Counting the bound states of a sech-type well on the line

A particle on the line has H = −d²/dx² + V with V = −4 sech⁶x (ħ²/2m = 1). How many levels E₀ < E₁ < … lie below the continuum among even states? Also enclose the highest of them.

Bounds are rounded outwards (lower ones down, upper ones up). Gaps and percentages come from the rounded numbers as printed.

All levels below are those among even states. Put y = sech²x ∈ (0, 1], so that y′ = −2y tanh x, tanh²x = 1 − y and V = −4y³. The continuum starts at 0, which is also the min–max value of any level that doesn't exist.

The Pöschl–Teller potential V₀ = −6y has levels eₙ = −(2 − 2n)² for n < 1, and a continuum from 0. Since
  V − V₀ = 6y − 4y³ = y(1 − y)(4 + 4y) + 2y ≥ 0
min–max gives E₁ ≥ 0. So there is at most one level among even states.

The state ψ = (sech x)^a has ⟨yⁿ⁺¹⟩/⟨yⁿ⟩ = 2(a + n)/(2a + 2n + 1), and kinetic energy a²/(2a + 1). So ⟨H⟩ = a²/(2a + 1) − 32a(a + 1)(a + 2)/((2a + 1)(2a + 3)(2a + 5)), which has a minimum near a = 1.82, and a = 2 gives E₀ ≤ 4/5 − 256/105 = −172/105 < −1.638. That is below 0, so the count among even states is exactly one.

For real W(x), integrating ‖ψ′ + Wψ‖² by parts gives H = A†A + U, with A = d/dx + W and U = V + W′ − W². As A†A ≥ 0, E₀ ≥ inf U, and a number lies under U if the difference can be written with no negative term. With W = (a + by) tanh x, U = −a² + (a² − 2ab + a − 2b)y + (2ab − b² + 3b)y² + (b² − 4)y³, and inf U is largest near a = 1.02 and b = 1.29. For W = (11/10 + 6y/5) tanh x,
  W′ = 18y²/5 − 13y/10 and W² = 121/100 + 143y/100 − 6y²/5 − 36y³/25
  U = −121/100 − 273y/100 + 24y²/5 − 64y³/25
  U + 17/10 = 49/100 − 273y/100 + 24y²/5 − 64y³/25 = (64/25)(1 − y)(y − 7/16)² ≥ 0
so E₀ ≥ −17/10 = −1.7.

So −1.700 ≤ E₀ ≤ −1.638, a gap of 3.7% of its binding energy. Numerically (uncertified) E₀ ≈ −1.6578. On the same scale the lower bound misses it by 2.5%, and the upper by 1.2%.